The monomer–dimer gas on a two-dimensional net with coordination 5 and 6

The infinite net has sites A, B, C and D in each cell (r₁,r₂). The bonds are A–A(0,1), A–B(−1,0), A–C, A–C(0,−1), B–B(0,1), B–D, B–D(0,−1), C–C(0,1), C–D, C–D(0,−1), D–D(0,1) and their translates, where a bare letter means cell 0. Dimers cover bonds, no two sharing a site, with activity z = 1. Bound the pressure p = lim (ln Z)/N per site.

Bounds are rounded outwards (lower ones down, upper ones up). Gaps and percentages come from the printed numbers.

By Heilmann–Lieb the matching polynomial's roots are real, with squares x ≤ 4(6 − 1) = 20. So p is the mean of g(x) = ½ ln(1 + x), whose derivatives alternate in sign. By Godsil, ⟨xᵏ⟩ counts closed walks of length 2k on the tree of self-avoiding paths.

From A or B, the paths of 1, 2, … steps number 5, 22, 96, 402, 1622, and the closed walks of 2, 4, … steps 5, 5² + 3×4 + 2×5 = 47, 5³ + 2×5×22 + 3×4² + 2×5² + 96 = 539, then 6827 and 91723.
From C or D, the paths of 1, 2, … steps number 6, 28, 114, 450, 1774, and the closed walks of 2, 4, … steps 6, 6² + 2×4 + 4×5 = 64, 6³ + 2×6×28 + 2×4² + 4×5² + 114 = 798, then 10688 and 149108.
With six rings of 3 bonds per cell, the mean first departs from that on the tree of all non-reversing paths at k = 3: 1355/2 − 6×6/4 = 1337/2.

For k = 0, 1, …, the moments mₖ = ⟨xᵏ⟩ begin 1, 11/2, 111/2, 1337/2, 17515/2, 240831/2, 3416253/2, 49517759/2. The means of (20 − x)xᵏ begin 29/2, 109/2, 883/2, 9225/2, 109469/2, 1400367/2.

A Gauss, Radau or Lobatto rule replaces the spectrum by a few weighted nodes with the same moments up to order K, fixing none, one or both ends of x's range as nodes. The others are the roots of a polynomial that is orthogonal under the weight which vanishes at those ends. The rule integrates a Hermite interpolant of g, whose remainder has one sign, so rules with a node at 0 give lower bounds and the others upper bounds.
K = 1: Lobatto gives (29/40) g(0) + (11/40) g(20), so p ≥ 0.418.
   Gauss gives g(11/2), so p ≤ 0.936.
K = 2: Radau gives (101/222) g(0) + (121/222) g(111/11), so p ≥ 0.655.
   Radau gives (841/942) g(109/29) + (101/942) g(20) ≈ 0.6964 + 0.1632, so p ≤ 0.860.
K = 3: Lobatto gives 0.3886 g(0) + 0.5654 g(883/109) + 0.04599 g(20) ≈ 0 + 0.624 + 0.070, so p ≥ 0.694.
   Gauss, from the roots of 101x² − 1453x + 2386, gives 0.65965 g(1.8906) + 0.34035 g(12.496) ≈ 0.350 + 0.443, so p ≤ 0.793.
K = 4: Radau, from the roots of 1193x² − 22129x + 78298, gives 0.2912 g(0) + 0.4733 g(4.759) + 0.2355 g(13.79) ≈ 0 + 0.414 + 0.317, so p ≥ 0.731.
   Radau, from the roots of 6863x² − 85639x + 112918, gives 0.59690 g(1.4985) + 0.3832 g(10.98) + 0.01991 g(20) ≈ 0.2733 + 0.4758 + 0.0303, so p ≤ 0.780.
K = 5: Lobatto, from the roots of 112918x² − 1893223x + 5780251, gives 0.2637 g(0) + 0.4521 g(4.014) + 0.2758 g(12.75) + 0.008420 g(20) ≈ 0 + 0.364 + 0.361 + 0.013, so p ≥ 0.738.
   Gauss, from the roots of 45600x³ − 1032359x² + 5676127x − 4406374, gives 0.47515 g(0.9258) + 0.34927 g(7.183) + 0.17558 g(14.53) ≈ 0.156 + 0.367 + 0.241, so p ≤ 0.764.

Gaps are relative to the last row's midpoint, p ≈ 0.753, and K = 9 is skipped.
K | p ≥ | p ≤ | gap/p
6 | 0.747 | 0.761 | 1.9%
7 | 0.7491 | 0.7562 | 0.94%
8 | 0.7514 | 0.7553 | 0.52%
10 | 0.7525 | 0.7538 | 0.17%
11 | 0.75271 | 0.75338 | 0.089%
These rules and 11 exact moments took 0.9 s. The Mayer series begins 11/4 − 111/8 + 1337/12 − 17515/16 ≈ −994.4, with growing terms. Over a range of z, K = 8 gives:
z | p ≥ | p ≤
1/4 | 0.362996 | 0.363054
1/2 | 0.53863 | 0.53928
1 | 0.7514 | 0.7553
2 | 0.993 | 1.008
4 | 1.255 | 1.291
10 | 1.618 | 1.701

The covered share of the sites is ρ = ⟨zx/(1 + zx)⟩. Its derivatives in x alternate too, and the rules without the top node are Padé approximants. These are the first few.
ρ ≤ 11z/(2 + 11z) ≤ 0.8462
ρ ≥ 121z/(22 + 222z) ≥ 0.4959
ρ ≤ (1111z + 4772z²)/(202 + 2906z + 4772z²) ≤ 0.7466
ρ ≥ (13123z + 110996z²)/(2386 + 44258z + 156596z²) ≥ 0.6107
ρ ≤ (501600z + 6294349z² + 8812748z³)/(91200 + 2064718z + 11352254z² + 8812748z³) ≤ 0.6993
K = 11 gives 0.6657 ≤ ρ ≤ 0.6697. The Bethe approximation, which ignores rings, gives p ≈ 0.7560, and that lies 0.35% of p above the upper bound.